Slowest relaxation of a stirred mixture of 3 species

N particles react by
2A ⇌ A + C, k = 1 forward, 1 back
A + B ⇌ B + C, k = 2 forward, 2 back
A + B ⇌ 2C, k = 1 forward, 2 back
A + C ⇌ B + C, k = 2 forward, 1 back
A + C ⇌ 2C, k = 1 forward, 1 back
at rates k·nn′/N, or k·n(n − 1)/N for like reactants. Bound the master equation's least nonzero decay rate Δ, over all compositions, as N → ∞.

All bounds are rounded outwards (lower ones down, upper ones up). The percentage width comes from the printed bounds.

Write dp/dt = −Hp/N. Detailed balance holds at A:B:C = 1:2:1, so H is similar to a sum of positive terms hᵢⱼ, one for each pair of particles. Two particles: H = [[2,0,−1,0,0], [0,3,0,−2,−4], [−2,0,4,−1,−2], [0,−2,−2,3,0], [0,−1,−1,0,6]] on AA,AB,AC,BC,CC; and H = 0 on any other pair. So a pair term has norm at most 7.91.

Upper bounds. The fractions obey a′ = −a² − 3ab − 2ac + 3bc + 3c², b′ = −ab + 2ac − bc + 2c², c′ = a² + 4ab − 2bc − 5c². Near an equilibrium, linear observables are eigenfunctions up to an error of order 1/√N, so each nonzero eigenvalue x of the linearized dynamics is at least Δ. Among the species present, its matrix is minus the Jacobian. For absent species it is instead minus the rate matrix of one such particle in that background, which counts as lost when a reaction leaves two of them. For example, by composition A:B:C,
0:1:0 has [[3,0,−2], [0,0,0], [−2,0,3]], x(x − 1)(x − 5) = 0, so Δ ≤ 1.
1:2:1 has [[5,0,−5], [0,1,−2], [−5,−1,7]]/2, x(2x² − 13x + 10) = 0, so Δ ≤ (13 − √89)/4 ≤ 0.8916.

Lower bounds. H² sums products of pair terms that coincide (≥ 0), share one particle (T) or are disjoint (R ≥ 0). If T + tR ≥ κH for n particles and some fixed t, averaging over the n-subsets of N particles gives T + tR(n − 3)/(N − 3) ≥ κH(N − 2)/(n − 2). For large N the left side is at most H², so Δ ≥ κ/(n − 2). For n = 3, κ is the least generalized eigenvalue away from the zero mode. On the class of connected states on which H acts:
AAA,AAB,AAC,ABB,ABC,ACC,BBC,BCC,CCC: H = [[6,0,−2,0,0,0,0,0,0], [0,8,0,0,−3,−4,0,0,0], [−6,0,10,0,−1,−4,0,0,0], [0,0,0,6,0,0,−4,−4,0], [0,−6,−4,0,10,0,−2,−6,−12], [0,−2,−4,0,0,14,0,−2,−6], [0,0,0,−4,−2,0,6,0,0], [0,0,0,−2,−3,−4,0,12,0], [0,0,0,0,−1,−2,0,0,18]], T = [[30,0,−20,0,1,6,0,0,0], [0,50,12,0,−36,−52,4,24,60], [−60,6,82,0,−13,−64,2,12,30], [0,0,0,26,12,16,−24,−36,0], [12,−72,−52,12,102,60,−18,−88,−228], [18,−26,−64,4,15,154,0,−38,−132], [0,8,8,−24,−18,0,26,16,24], [0,24,24,−18,−44,−76,8,106,24], [0,10,10,0,−19,−44,2,4,222]], κ = −0.6608
That proves nothing.

Lower bounds on Δ as n grows. Knabe's version uses only the n-particle gap ε and the pair term's norm, and the other columns are κ/(n − 2):
n | largest matrix | gap ε of H ≥ | Knabe (ε − 7.91)/(n − 2) | t = 0 | t = 1 | t = 100 | seconds
3 | 9 | 2.594 | none | fails (≈ −0.66) | fails (≈ −0.66) | fails (≈ −0.66) | 0.01
4 | 14 | 3.037 | none | fails (≈ −0.28) | fails (≈ −0.24) | fails (≈ −0.077) | 0.02
5 | 20 | 3.407 | none | fails (≈ −0.13) | fails (≈ −0.065) | 0.198 | 0.02
7 | 35 | 4.247 | none | fails (≈ −0.011) | 0.116 | 0.531 | 0.03
10 | 65 | 5.914 | none | 0.0570 | 0.277 | 0.773 | 0.04
15 | 135 | 9.756 | 0.142 | 0.0998 | 0.466 | 0.877 | 0.09
25 | 350 | 19.45 | 0.501 | 0.129 | 0.692 | 0.8877 | 0.9

So 0.8877 ≤ Δ ≤ 0.8916, a width of 0.44% of the upper bound. A worst state (uncertified) at n = 25, t = 100 has mean composition 25:50:25%, against 25:50:25% for the best equilibrium above.